²³Ne in the d5/2–s1/2–d3/2 shell model with a contact force

²³Ne is modelled as two protons and five neutrons outside an inert ¹⁶O core, in the finite basis of the orbits 0d5/2, 1s1/2 and 0d3/2 at ε = 0, 0.9 and 5.1 MeV. They interact only through the contact force −C b³ δ(r₁ − r₂), for oscillator orbitals of length b, with C = 70 MeV for pairs of isospin 0 and 50 MeV for isospin 1. Bound the ground-state energy E, the lowest of 6,457 levels.

Bounds are rounded outwards (lower ones down, upper ones up). Gaps come from the printed numbers.

Diagonal elements of the interaction V, in MeV:
d5/2–d5/2, J = 0…5: −2.50, −1.90, −0.57, −1.07, −0.24, −1.67
d5/2–s1/2, J = 2, 3: −0.56, −1.39 (T = 0) and −0.60, 0 (T = 1)
d5/2–d3/2, J = 1…4: −4.20, −1.67, −0.87, −1.67 (T = 0) and 0, −0.29, 0, −0.95 (T = 1)
s1/2–s1/2, J = 0, 1: −2.03, −2.85
s1/2–d3/2, J = 1, 2: −1.39, −0.83 (T = 0) and 0, −0.40 (T = 1)
d3/2–d3/2, J = 0…3: −1.67, −1.40, −0.33, −1.40
Between J = 0 pairs in d5/2, s1/2, d3/2, V ≈ [−2.50, −0.86, −2.04; −0.86, −2.03, −0.70; −2.04, −0.70, −1.67].

Average over all determinants of protons (d5/2)², neutrons (d5/2)⁵. Pair counts times means of the unrounded V, isospin 0 then 1, are (35/6)·(−1.500) + (91/6)·(−0.500) for d5/2–d5/2. With Σε = 0, this centroid gives E ≤ −16.33.

H is the sum over 21 pairs of V + (ε₁ + ε₂)/6, whose lowest eigenvalues, with their (J, T), are at least −5.907 (1, 0), −4.134 (0, 1), −2.359 (3, 0) and −1.850 (2, 0). So E ≥ 21·(−5.907) ≥ −124.05. By Sasaki's bound one pair state holds at most (7 − 1)/2 = 3 pairs, so filling the multiplets gives E ≥ 9·(−5.907) + 9·(−4.134) + 3·(−2.359) ≥ −97.45.

Minimizing ⟨H⟩ over two-body density matrices that obey necessary conditions gives a lower bound. Coupled to good angular momentum, the matrix has 63 entries, with ⟨T²⟩ ≥ 15/4. D, Q and G require ⟨O†O⟩ ≥ 0 for O = aa, a†a† and a†a, and T1 and T2 require ⟨O†O + OO†⟩ ≥ 0 for a†a†a† and a†a†a, in blocks labelled by the rank and isospin of O. Where a row's optimum clearly violates a block not yet imposed, one is named. The last row gives up isospin averaging, to fix exactly Z = 2 valence protons.
conditions | blocks, largest size | E ≥ | gap | violated eigenvalue | time
D | 10, 5 | −97.45 | 1192% | G(1, 0): −1.6 | 30 ms
DQ | 20, 5 | −97.45 | 1192% | G(1, 0): −1.6 | 50 ms
DG | 22, 8 | −31.17 | 136% | T2(5/2, 1/2): −0.17 | 80 ms
DQG | 32, 8 | −31.17 | 136% | T2(5/2, 1/2): −0.17 | 90 ms
+T1 | 45, 22 | −31.17 | 136% | T2(5/2, 1/2): −0.17 | 0.2 s
+T2 | 60, 66 | −27.51 | 78% | – | 1 s
+sharp Z | 64, 130 | −25.10 | 40% | – | 15 s
From above, Hartree–Fock (0.2 s) gives −18.88 and diagonalization (6,457 states, 0.3 s) gives −22.61. So −25.10 ≤ E ≤ −22.61 MeV, with the lower bound from the +sharp Z row, whose own certificate isn't printed. Gaps to that upper bound are shares of 6.28 MeV, the trial state's gain below the centroid.

In the trial state, the DQG certificate's squares make up its gap of 8.56 MeV (G 73%, D 27%). Of its 12 G blocks, these matter most. Listed, from unrounded values, are the lowest eigenvalue at the DQ optimum, the MeV lost if the block is dropped, its squares' value in the trial state, and the main transitions in its leading square.
block | eigenvalue | loss | value | transitions
(1, 0) | −1.57 | 12 | 0.96 | 48% d3/2→d5/2, 35% d3/2→d3/2, 11% s1/2→s1/2
(3, 0) | −1.51 | 4.5 | 1.18 | 47% d3/2→d5/2, 28% d3/2→d3/2, 23% d5/2→d5/2
(2, 0) | −1.51 | 3.0 | 0.65 | 52% d3/2→s1/2, 21% s1/2→d5/2, 20% d5/2→s1/2
(1, 1) | −0.30 | 1.2 | 2.16 | 45% d3/2→d5/2, 18% d5/2→d5/2, 17% s1/2→s1/2
(2, 1) | −0.27 | 0.77 | 1.17 | 28% d3/2→d5/2, 19% d3/2→s1/2, 19% d5/2→d5/2
(0, 1) | 0.17 | 0.055 | 0.15 | 45% s1/2→s1/2, 38% d3/2→d3/2, 17% d5/2→d5/2

The orbits' occupations (uncertified), and the number of pairs in the fullest J = 0 isotriplet, with I the total spin:
optimum | d5/2 | s1/2 | d3/2 | pairs | ⟨I²⟩
DQ | 4.16 | 1.21 | 1.63 | 15.00 | −205.1
DQG | 4.39 | 1.66 | 0.96 | 1.18 | 0.1
+T1 | 4.39 | 1.66 | 0.96 | 1.18 | 0.1
+T2 | 4.98 | 1.37 | 0.65 | 1.70 | 0.9
Hartree–Fock | 3.30 | 3.62 | 0.07 | 2.47 | 11.0
diagonalization | 5.50 | 1.11 | 0.39 | 1.68 | 8.8

The lowest level of each of these spins, with the same H, has these two lower bounds and upper bound:
I | DQG | +T2, proton number fixed exactly | E ≤
1/2 | −31.15 | −25.04 | −22.33
3/2 | −30.97 | −24.76 | −21.34
5/2 | −30.59 | −24.29 | −22.61
7/2 | −30.02 | −23.61 | −20.36
9/2 | −29.24 | −22.68 | −20.27
11/2 | −28.24 | −21.45 | −19.10
13/2 | −26.99 | −19.86 | −17.56
These figures can't order I = 1/2, 3/2, 7/2 or 9/2 against I = 5/2. Above the I = 5/2 level, I = 11/2 lies at 1.16 to 5.19 and I = 13/2 lies at 2.75 to 6.73 MeV.